Bounds from concavity in the t–J–V model on a chain with triangles, pentagons and three sites per cell at n = 1/3

Spin-½ electrons move on an infinite one-dimensional lattice with sites A, B and C in each cell, and the operators c are projected so that no site is doubly occupied. Each cell's bonds, with the far end's cell offset in brackets, are of five types:
  α: A–B
  β: B–C
  γ: A–C(1)
  δ: B–C(1)
  ζ: C–A(1)
Coordination numbers are 3 for A and B, and 4 for C.

  H = Σ_bonds [−t T_ij + V n_i n_j + J(S_i·S_j − (1/4) n_i n_j)],

with T_ij = Σ_σ (c†_iσ c_jσ + h.c.), n_i = n_i↑ + n_i↓ and S_i the spin at i. Here t = 1, V = 2 and J = 1.5. There are n = 1/3 electrons per site, or 1 per cell, and e is the ground-state energy per site. What do energy bounds at other values of V prove about w = ⟨∂H/∂V⟩ per site, in any ground state at V = 2?

Bounds on e and w are rounded outwards (lower ones down, upper ones up). Gaps come from the printed numbers.

Here w = (1/3)⟨n_i n_j on α bonds⟩ + (1/3)⟨n_i n_j on β bonds⟩ + (1/3)⟨n_i n_j on γ bonds⟩ + (1/3)⟨n_i n_j on δ bonds⟩ + (1/3)⟨n_i n_j on ζ bonds⟩, averaged over equivalent terms. The ground state at V = 2 is a trial state at any other V, so e(V) ≤ e(2) + (V − 2)w. A lower bound at a larger V therefore limits w from below, and one at a smaller V from above.

Lower bounds come from Anderson's argument. In a symmetry-averaged state equivalent terms have equal means, so one cell of H − μ Σ n_i has the same mean as any cluster operator h with the same total coefficient for each type of term. That mean is at least the lowest level of h over all particle numbers. The coefficients are optimized on the sites C0 A1 B1 C1 C2, and then on A0 B0 C0 A1 B1 C1 A2 B2 C2, there with T_ij and S_i·S_j allowed on further pairs, in 2 s a point. Sites are named by position, so B1 is site B of cell 1. Upper bounds are from matrix-product states of bond dimension up to 56. The gap between the two is given relative to the energy that the upper bound gains over uncorrelated sites, filled at random.

At V = 2, with sites numbered from 1 as listed, the coefficients on five sites, at μ = −1.41, round to
  h = −T_23 − T_34 − T_25 − T_35 − T_12 + 1.5 S_2·S_3 + 1.5 S_3·S_4 + 1.5 S_2·S_5 + 1.5 S_3·S_5 + 1.5 S_1·S_2 + 1.625 n_2 n_3 + 1.625 n_3 n_4 + 1.625 n_2 n_5 + 1.625 n_3 n_5 + 1.625 n_1 n_2 + 1.41 n_2 + 1.41 n_3 + 0.44 n_1 + 0.44 n_4 + 0.53 n_5.
With 0, 1, 2, … electrons the lowest levels are about 0.00, −1.278, −1.276, −0.35, 3.05, 9.55. The proved minimum gives e ≥ [−1.2782 − 1.41]/3 ≥ −0.897. A separate certificate, not shown, has less rounded coefficients, and its own minimum over all particle numbers gives −0.896.

At V = 4, the coefficients on five sites, at μ = 0.18, round to
  h = −T_23 − T_34 − T_25 − T_35 − T_12 + 1.5 S_2·S_3 + 1.5 S_3·S_4 + 1.5 S_2·S_5 + 1.5 S_3·S_5 + 1.5 S_1·S_2 + 3.625 n_2 n_3 + 3.625 n_3 n_4 + 3.625 n_2 n_5 + 3.625 n_3 n_5 + 3.625 n_1 n_2 − 0.18 n_2 − 0.18 n_3 + 0.14 n_1 + 0.15 n_4 − 0.47 n_5.
The levels are about 0.00, −2.527, −2.526, −1.48, 4.03, 14.78. The proved minimum gives e ≥ [−2.5268 + 0.18]/3 ≥ −0.783.

The table's other lower bounds, including all those on 9 sites, come from separate certificates that are not shown. Unless stated otherwise, what follows uses the better lower bound in each row.
V | lower bound, 5 sites | lower bound, 9 sites | upper bound | uncorrelated sites | gap
0 | −1.068 | −0.951 | – | – | –
0.5 | −1.018 | −0.893 | – | – | –
1 | −0.974 | −0.842 | −0.765 | 0.116 | 8.7%
1.5 | −0.933 | −0.794 | – | – | –
2 | −0.896 | −0.751 | −0.676 | 0.301 | 7.7%
3 | −0.833 | −0.678 | – | – | –
4 | −0.783 | −0.623 | −0.569 | 0.671 | 4.4%
6 | −0.711 | −0.554 | – | – | –
8 | −0.665 | −0.517 | – | – | –

The chords from V = 2 are:
  to 0: w ≤ (−0.676 + 0.951)/2 ≤ 0.138
  to 0.5: w ≤ (−0.676 + 0.893)/1.5 ≤ 0.145
  to 1: w ≤ (−0.676 + 0.842) ≤ 0.166
  to 1.5: w ≤ (−0.676 + 0.794)/0.5 ≤ 0.236
  to 3: w ≥ (−0.678 + 0.676) ≥ −0.002
  to 4: w ≥ (−0.623 + 0.676)/2 ≥ 0.026
  to 6: w ≥ (−0.554 + 0.676)/4 ≥ 0.030
  to 8: w ≥ (−0.517 + 0.676)/6 ≥ 0.026
So 0.030 ≤ w ≤ 0.138, from V = 6 and 0. The trial state has 0.075 (uncertified). With five sites the range is 0.001 to 0.196. The short chord to 3 is not the best, and over so small a step the gap 0.075 amounts to 0.075 in w.

At V = 1 the best chords go to 4 and 0: w ≥ (−0.623 + 0.765)/3 ≥ 0.047 and w ≤ (−0.765 + 0.951) ≤ 0.186, against 0.104 in the trial state.
At V = 4 the best chords go to 8 and 1.5: w ≥ (−0.517 + 0.569)/4 ≥ 0.013 and w ≤ (−0.569 + 0.794)/2.5 ≤ 0.090, against 0.037 in the trial state.
These two ranges overlap, so they do not prove that w changes at all. Concavity also fills in the table: e(2.5) is at least the average of −0.751 and −0.678, so at least −0.715, and at most −0.676 + 0.5 × (0.138) ≤ −0.607.